Nine electrons in a two-dimensional parabolic dot

N = 9 electrons have H = Σ½(pᵢ² + rᵢ²) + ΣV(rᵢⱼ) on ℝ², in oscillator units, with V = 0.25/r for each of 36 pair distances r. The ratio of the oscillator length to the effective Bohr radius is thus 0.25. E is the ground-state energy.

Bounds are rounded outwards (lower ones down, upper ones up), and the constants in the tangent and Onsager bounds in the safe direction. Gaps come from the printed numbers.

Filling shells gives 2 × 1 + 4 × 2 + 3 × 3 = 19 for V = 0, of which 18 is internal. Keeping fractions x of the internal kinetic energy and y of the trap leaves 18√(xy).

Tangent: convexity in r² gives 1/r ≥ 3/(2 × 2.25) − r²/(2 × 2.25³). Over 36 pairs that uses 9 × 0.25/2.25³ ≤ 0.19754 of the trap, so E ≥ 1 + 18√0.80246 + 13.5/2.25, at least 23.12.

Pairs: give them 0.05 of the kinetic energy and 0.26 of the trap, as 0.1p²/9 + 0.26r²/18 + 0.25/r each. Its levels are certified to be at least 0.2044 if even and 0.2072 if odd, and the Young diagram [2⁴,1] allows the most even pairs, (36 − 12)/2 = 12. So E ≥ 1 + 18√(0.95 × 0.74) + 12 × 0.2044 + 24 × 0.2072 ≥ 23.51. Giving them everything, as Hall and Post do, yields 20.82.

Onsager: centre a countercharge 9 on the centre of mass, ρ = 0, with surface density ∝ √(3.05² − ρ²). In the plane its potential is at least 6.75π(1 − ρ²/18.605)/3.05, and its self-energy is 24.3π/3.05. Spreading each electron on a sphere of radius 3.05/√27 costs at most √27/3.05. As field energy is positive, ΣV + 0.18686 × ½Σρᵢ² ≥ 0.25 × (37.544 − 15.333) up to rounding, so E ≥ 1 + 18√0.81314 + 5.552, at least 22.78.

From above, average the C(6, 3) determinants of least quanta at internal frequency Ω. By relative quanta q, with 1/r in units of √(πΩ/2):
q | pairs | ⟨1/r⟩ | product
0 | 57/8 | 1 | 7.125
1 | 189/10 | 1/2 | 9.450
2 | 21/5 | 1/2 | 2.100
3 | 27/5 | 3/8 | 2.025
4 | 3/8 | 3/8 | 0.141
The sum is 20.841, so the energy is 1 + 9(Ω + 1/Ω) + 6.530√Ω, and Ω = 0.85 gives E ≤ 25.26.

Relative to the shift 25.26 − 19, the gaps are 34% for the tangent, 28% for pairs and 40% for Onsager, so 23.51 ≤ E ≤ 25.26.

For other N:
N | free | tangent point | tangent bound | radius | Onsager | Ω | upper
4 | 6 | 1.9 | 6.80 | 2.9 | 6.50 | 0.89 | 7.26
8 | 16 | 2.2 | 19.29 | 3 | 18.90 | 0.85 | 21.01
10 | 22 | 2.3 | 27.05 | 3.1 | 26.79 | 0.84 | 29.66
18 | 52 | 2.65 | 67.05 | 3.4 | 68.53 | 0.81 | 74.87